Weighted cluster bounds for the Hubbard model on the Shastry–Sutherland lattice at n = 1

Spin-½ electrons move on an infinite two-dimensional lattice with sites A, B, C and D in each cell. Each cell's bonds, with the far end's cell offset in brackets, are of two types:
  α (sides): A–B, A–C, B–D, C–D, B–A(1,0), D–C(1,0), C–A(0,1), D–B(0,1), with t = 1
  β (dimers): A–D, B–C(1,−1), with t = 2
Each site has five bonds.

  H = −Σ_bonds t T_ij + Σ_sites U d_i,

with T_ij = Σ_σ (c†_iσ c_jσ + h.c.), n_i = n_i↑ + n_i↓ and d_i = n_i↑ n_i↓. Here U = 8. There is n = 1 electron per site, and e is the ground-state energy per site. How well do clusters of 2 to 8 sites, and stars, bound e from below?

Bounds are rounded outwards (lower ones down, upper ones up), and levels are rounded down unless marked “about”. Unless stated otherwise, gaps and percentages come from the printed numbers.

Single bonds. Sharing each site's terms equally among its bonds writes H as a sum of two-site operators h.
  α, 8 per cell: h = −T_12 + 1.6(d_1 + d_2). Its covalent and even ionic singlets form [[0, −2], [−2, 1.6]]. With N = 0 to 4 electrons the lowest levels are 0, −1, 0.8 − 0.4√29 ≥ −1.3541, 0.6 and 3.2.
  β, 2 per cell: h = −2 T_12 + 1.6(d_1 + d_2). Its covalent and even ionic singlets form [[0, −4], [−4, 1.6]]. The levels are 0, −2, 0.8 − 0.8√26 ≥ −3.2793, −0.4 and 3.2.
The minima add, so e ≥ [8 × (−1.3541) + 2 × (−3.2793)]/4 ≥ −4.3479.

Stars. Give each site its own terms, with μ = 4, and half of each of its bonds. Its neighbours then enter through a single orbital 2, with hopping ½√(Σt²).
  Σt² = 4 × 1² + 2², so h = −√2 T_12 + 8 d_1 − 4 n_1, with lowest levels 0, −2 − √6 ≥ −4.4495, −2 − 2√3 ≥ −5.4642, −2 − √6 ≥ −4.4495 and 0 for N = 0 to 4.
So e ≥ [4 × (−5.4642) + 4 × 4]/4 = −1.4642.

Upper bounds come from trial states. Uncorrelated sites, filled at random so as to minimize just the on-site terms, have energy 0. A Hartree–Fock state in a doubled cell (local spins up to 0.40, hardly any net spin) gives e ≤ −0.7614. Separate strips holding 13/15 of the bonds, in matrix-product states of bond dimension 120, give e ≤ −1.0394. A gap is the distance from a lower bound to −1.0394, relative to the energy 1.0394 gained over the uncorrelated sites.

Anderson's clusters. Averaging a ground state over the lattice's symmetries keeps its energy and gives equivalent terms equal means. All sites are equivalent. So if a cluster operator h has the same total coefficient, for each type of term, as one cell of H − μ Σ n_i, then 4e − 4μ = ⟨h⟩, which is at least the lowest level λ of h over all sectors of particle number and Sᶻ. Each bound has its own best μ, and a cluster's means refer to a mixture of the lowest states of h with the right density. The table gives the lower bound on e when each total is shared equally, and when the shares are optimized. Sites are named by position, so B10 is site B of cell (1,0).
row | sites | shape | bonds | largest sector | equal weights | optimized | gap | seconds
(a) | A00 B00 D00 | triangle | 2α 1β | 9 | −1.6544 | −1.6544 | 59% | <0.1
(b) | A00 B00 C00 D00 | two triangles | 4α 1β | 36 | −1.7237 | −1.3678 | 32% | <0.1
(c) | A00 B00 D00 B01 C10 | two triangles | 4α 2β | 100 | −1.5544 | −1.4812 | 43% | 0.1
(d) | A00 B00 C00 D00 B01 | two triangles, one dangling site | 5α 1β | 100 | −1.8003 | −1.3451 | 29% | 0.2
(e) | A00 B00 C00 D00 B01 C10 | three triangles | 6α 2β | 400 | −1.5967 | −1.3220 | 27% | 0.4
(f) | A01 B01 D01 B02 C10 A11 C11 | three triangles, 4-ring | 7α 3β | 1225 | −1.5077 | −1.4146 | 36% | 1
(g) | B01 C10 A11 B11 C11 D11 B12 | three triangles, one dangling site | 7α 2β | 1225 | −1.6647 | −1.2913 | 24% | 1
(h) | A01 B01 D01 B02 C10 A11 C11 D11 | four triangles, 4-ring | 8α 4β | 4900 | −1.4503 | −1.3814 | 33% | 6
(i) | B01 C10 A11 B11 C11 D11 B12 C21 | four triangles | 8α 3β | 4900 | −1.5343 | −1.2630 | 22% | 3
With equal weights (b), (d), (e), (g) and (i) each lose to some smaller cluster. Optimized, (b) with 4 sites beats every equal-weight row. At equal size, optimized (g) beats (f) and (i) beats (h) despite having fewer bonds.

Number the sites as listed, from 1. Row (b) has bonds α 12 13 24 34, β 14. Its optimized weights, at μ = 5.69, round to
  h = −8(T_12 + T_13 + T_24 + T_34)/4 − 4 T_14 + 28.71(d_1 + d_4)/2 + 3.29(d_2 + d_3)/2 − 21.03(n_1 + n_4)/2 − 1.73(n_2 + n_3)/2.
With 0, 1, 2, … electrons the lowest levels are about 0.00, −15.60, −27.26, −28.04, −28.231, −27.87, −25.70, −21.36, −13.52. The proved minimum gives e ≥ [−28.2313 + 5.69 × 4]/4 ≥ −1.3679. A separate certificate, not shown, has less rounded coefficients, and its own minimum over all particle numbers gives −1.3678.

Row (d) has bonds α 12 13 24 34 45, β 14. Its optimized weights, at μ = 5.65, round to
  h = −3.61(T_12 + T_13)/2 − 3.97(T_24 + T_34)/2 − 0.42 T_45 − 4 T_14 + 13 d_1 + 4.1(d_2 + d_3)/2 + 14.8 d_4 + 0.1 d_5 − 9.86 n_1 − 1.99(n_2 + n_3)/2 − 10.74 n_4 − 0.01 n_5.
The levels are about 0.00, −15.33, −26.74, −27.64, −27.981, −27.985, −27.982, −27.25, −25.01, −20.87, −13.20. The proved minimum gives e ≥ [−27.9849 + 5.65 × 4]/4 ≥ −1.3463. A separate certificate with less rounded coefficients gives −1.3451.

Row (e) has bonds α 12 13 24 34 45 46, β 14 56. Its optimized weights, at μ = 5.61, round to
  h = −2.32(T_12 + T_13)/2 − 3.68(T_24 + T_34)/2 − 2(T_45 + T_46)/2 − 3.48 T_14 − 0.52 T_56 + 9.34 d_1 + 3.09(d_2 + d_3)/2 + 15.68 d_4 + 3.89(d_5 + d_6)/2 − 7.32 n_1 − 1.44(n_2 + n_3)/2 − 10.57 n_4 − 3.11(n_5 + n_6)/2.
The levels are about 0.00, −13.64, −23.04, −25.30, −27.01, −27.64, −27.729, −27.708, −26.91, −26.03, −24.01, −20.72, −12.88. The proved minimum gives e ≥ [−27.7290 + 5.61 × 4]/4 ≥ −1.3223. A separate certificate with less rounded coefficients gives −1.3220.

Row (i) has bonds α 13 23 34 35 46 56 67 68, β 12 36 78. In its certificate, at μ = 5.1, h is the sum over rows of the coefficient times the average of the operators.
operators | equal share | mean at equal shares (uncertified) | optimized coefficient, rounded
T_ij on α bonds, total −8:
  T_13, T_23, T_67, T_68 | 1/2 | 0.50 | −3.17
  T_34, T_35, T_46, T_56 | 1/2 | 0.64 | −4.83
T_ij on β bonds, total −4:
  T_12, T_78 | 2/3 | 1.55 | −0.38
  T_36 | 1/3 | 1.29 | −3.62
d_i, total 32:
  d_1, d_2, d_7, d_8 | 1/2 | 0.09 | 3.21
  d_3, d_6 | 1/4 | 0.14 | 26.01
  d_4, d_5 | 1/4 | 0.20 | 2.78
n_i, total −20.4:
  n_1, n_2, n_7, n_8 | 1/2 | 0.94 | −2.36
  n_3, n_6 | 1/4 | 0.94 | −16.7
  n_4, n_5 | 1/4 | 1.18 | −1.34
The levels are about 0.00, −12.57, −21.48, −22.66, −23.71, −24.34, −24.94, −25.443, −25.453, −25.438, −25.28, −24.91, −24.53, −23.38, −21.98, −17.22, −8.80. The proved minimum gives e ≥ [−25.4527 + 5.1 × 4]/4 ≥ −1.2632. A separate certificate with less rounded coefficients gives −1.2630. Equal weights let ⟨T_12⟩ exceed ⟨T_36⟩ by 0.26, and the optimum brings both to about 1.26.

Reweighting (i) gains 0.2713, or 55% of its gap at equal weights. By the unrounded bounds of separate runs, reweighting only n_i gives 36% of that gain, only d_i gives 15% and only T_ij gives 11%. Reweighting all but n_i gives 35%, all but d_i gives 40% and all but T_ij gives 53%.

The gap 0.2236 of (i) splits among the terms of H by the difference of their uncertified means:
term | coefficient per site | mean in the bound | in the best trial state | part of the gap
T_ij on α bonds | −2 | 0.49994 | 0.21816 | 0.564
T_ij on β bonds | −1 | 1.26470 | 1.37610 | −0.111
d_i | 8 | 0.12520 | 0.09662 | −0.229

Result: −1.2630 ≤ e ≤ −1.0394, a gap of 22%. The lower bound comes from the separate certificate for row (i). The best mean-field energy found, −0.7614, is too high by 0.2780 to 0.5016.